Levels of a sum of two powers, bounded by its classical partition function

In the continuum in three dimensions, H = −∇² + V(r) (ħ = 1, mass ½), with V(r) = r^(3/2) + 15√r. Bound the lowest level E for ℓ = 0, 1, 2, 4, 5, 7 and 8, from integrals of the Boltzmann factor e^(−tV). Errors, in brackets, are relative to the kinetic energy.

Bounds are rounded outwards (lower ones down, upper ones up). Errors come from the printed numbers, unless stated otherwise.

Dividing out r^ℓ makes each of these levels a ground state in D = 3 + 2ℓ dimensions. There the classical partition function is Z = cJ/t^(D/2), with J = ∫r^(D−1) e^(−tV) dr and c = 2^(1−D)/Γ(D/2). Golden–Thompson gives e^(−tE) ≤ Z for every t (Symanzik's bound). One can instead bound the kinetic energy by the density's entropy (log-Sobolev), and then use Gibbs' variational principle. That raises the bound to E ≥ (D ln(e/2) − ln Z)/t, which is exact for an oscillator. For comparison, Hardy's inequality gives E ≥ min[V + 0.25(D − 2)²/r²]. From above, ψ = e^(−tV/2) has the energy ⟨V⟩ + 0.25t²⟨V′²⟩, where V′ = 1.5(5 + r)/√r. Integrals are enclosed in interval arithmetic, and errors are measured from the middle of a validated node count's interval.

For ℓ = 0, D = 3, c = 1/(2√π) and 16.696 < E < 16.697, with a kinetic energy near 3.61.
- Hardy's inequality gives the minimum of V + 0.25/r², at r ≈ 0.33, so E ≥ 11.1 (155%).
- Symanzik, at t = 0.49: J ≈ 0.001109 and ln Z ≈ −7.000, so E ≥ 14.28 (67%).
- Log-Sobolev, at t = 0.42: J ≈ 0.002565, so tE is at least about 0.921 + 5.930, and E ≥ 16.31 (11%). Numerically, Gibbs' step causes 85% of the unrounded error.
- The trial state, at t = 0.35: ⟨V⟩ ≈ 14.949 and ⟨V′²⟩ ≈ 130.68, so E ≤ 18.96 (63%).

The log-Sobolev bound in the other sectors:
ℓ | c | t | J | ln Z | lower
1 | 1/(12√π) | 0.53 | 0.0002883 | −9.622 | 21.04 (6.3%)
2 | 1/(120√π) | 0.62 | 0.00007088 | −13.241 | 24.82 (4.2%)
4 | 1/(30240√π) | 0.75 | 0.00002603 | −19.863 | 30.98 (2.4%)
5 | 1/(665280√π) | 0.8 | 0.00003015 | −22.939 | 33.66 (1.9%)
7 | 1/(518918400√π) | 0.89 | 0.00008175 | −29.061 | 38.51 (1.3%)
8 | 1/(17643225600√π) | 0.93 | 0.0001847 | −32.073 | 40.75 (1.2%)

The other two lower bounds, the trial state's upper bound, and the true level with its uncertified kinetic energy:
ℓ | Hardy | Symanzik | trial state | E between | ⟨T⟩
1 | 17.63 (78%) | 18.37 (63%) | 22.76 (30%) | 21.340 and 21.341 | 4.74
2 | 22.04 (53%) | 21.60 (61%) | 26.11 (18%) | 25.057 and 25.058 | 5.70
4 | 28.77 (32%) | 26.84 (59%) | 31.86 (9.5%) | 31.156 and 31.157 | 7.37
5 | 31.60 (27%) | 29.09 (58%) | 34.42 (7.5%) | 33.812 and 33.813 | 8.12
7 | 36.66 (21%) | 33.15 (58%) | 39.12 (5.0%) | 38.638 and 38.639 | 9.54
8 | 38.9 (19%) | 35.0 (58%) | 41.31 (4.3%) | 40.870 and 40.871 | 10.2

Hardy beats Symanzik for ℓ = 2, 4, 5, 7 and 8, but never beats log-Sobolev here.